Frustrating spins 3/2 on a 7-site fragment of the face-centred cubic lattice

All 7 sites have spin s = 3/2. H = Σ J Sᵢ·Sⱼ over 13 bonds:
J = 4 on 1–2, 3–4, 3–7, 5–6, 5–7
J = 1 on 2–4, 2–6
J = x on 2–3, 2–5, 3–5, 4–6, 4–7, 6–7
As x rises from 0, bound the first point x* at which the ground state's total spin changes.

Bounds are rounded outwards (lower ones down, upper ones up), and the intercepts and slopes of the states' lines are rounded up. Percentages come from the printed bounds.

Write H = A + xB. For x ≤ 0, Lieb–Mattis applies to the sublattices {1,4,6,7} and {2,3,5}, of spins 4×3/2 = 6 and 3×3/2 = 9/2, so S = 3/2. Let E be the lowest energy with S = 3/2, and F that of the other 10 sectors. Certified diagonalization (0.1 s) gives, at x = 0:
S | multiplets | energy ≥ | slope ⟨B⟩ ≤
1/2 | 210 | −60.227 | 10.049
3/2 | 364 | −64.125 | 10.793
5/2 | 426 | −58.990 | 11.095
7/2 | 400 | −52.055 | 11.340
9/2 | 315 | −43.274 | 11.701
The 6 sectors left out have energy ≥ −32.843.

Split B into solvable pieces, with S(…) summing spins:
  0.5 S(2,3,5)² ≥ 0.5×(1/2)×(3/2) = 0.375
  0.5 S(4,6,7)² ≥ 0.5×(1/2)×(3/2) = 0.375
Subtract the squares' s(s+1) terms, 3×3.75 = 11.25. So B ≥ 0.375 + 0.375 − 11.25 = −10.5. By Weyl, F ≥ −60.227 − 10.5x while E's state at x = 0 gives E ≤ −64.124 + 10.793x, so x* ≥ 3.897/21.293 ≥ 0.183.

E and F are concave, so they lie above their chords and below their states' lines ⟨A⟩ + x⟨B⟩. The spin holds while one of E's lines is under F's chords, and has changed once one of F's lines is under E's chords. A coarse scan first finds the spin changed at x = 1, so start there.
x = 1: E ≥ −55.522 with line −60.563 + 5.042x, and F ≥ −57.034 (S = 1/2) with line −56.376 − 0.656x.
  −64.124 + 10.793x minus F's chord is −3.897 at 0 and 3.703 at 1, so x* ≥ 1×3.897/7.6 ≥ 0.51.
  −56.376 − 0.656x minus E's chord is 7.749 at 0 and −1.51 at 1, so x* ≤ 1×7.749/9.259 ≤ 0.84.
x = 0.7: E ≥ −57.462 with line −62.854 + 7.706x, and F ≥ −57.101 (S = 1/2) with line −57.904 + 1.148x.
  [0, 0.7] is safe: at worst, at 0.7, −57.459 < −57.101.
  −62.854 + 7.706x minus F's chord is −0.3588 at 0.7 and 1.886 at 1, so x* ≥ 0.7 + 0.3×0.3588/2.2448 ≥ 0.747.
  −57.904 + 1.148x minus E's chord is 0.3616 at 0.7 and −1.234 at 1, so x* ≤ 0.7 + 0.3×0.3616/1.5956 ≤ 0.768.
x = 0.78: E ≥ −56.8686 with line −62.4052 + 7.0983x, and F ≥ −57.0295 (S = 1/2) with line −57.5311 + 0.6433x.
  −62.4052 + 7.0983x minus F's chord is −0.33539 at 0.7 and 0.160974 at 0.78, so x* ≥ 0.7 + 0.08×0.33539/0.496364 ≥ 0.7540.
  −57.5311 + 0.6433x minus E's chord is 0.38121 at 0.7 and −0.160726 at 0.78, so x* ≤ 0.7 + 0.08×0.38121/0.541936 ≤ 0.7563.

So 0.7540 ≤ x* ≤ 0.7563. The width is 0.31% of the lower end, and Weyl's bound reached 24% of that end. To first order in x, S = 1/2 would cross at (−60.227 + 64.125)/(10.793 − 10.049) ≈ 5.24. Classical spins start to cant near 0.743. Further diagonalization finds a ground state with S = 1/2 at x = 0.758, 1, 1.5, 2, 3 and 5; S = 3/2 at x = 10.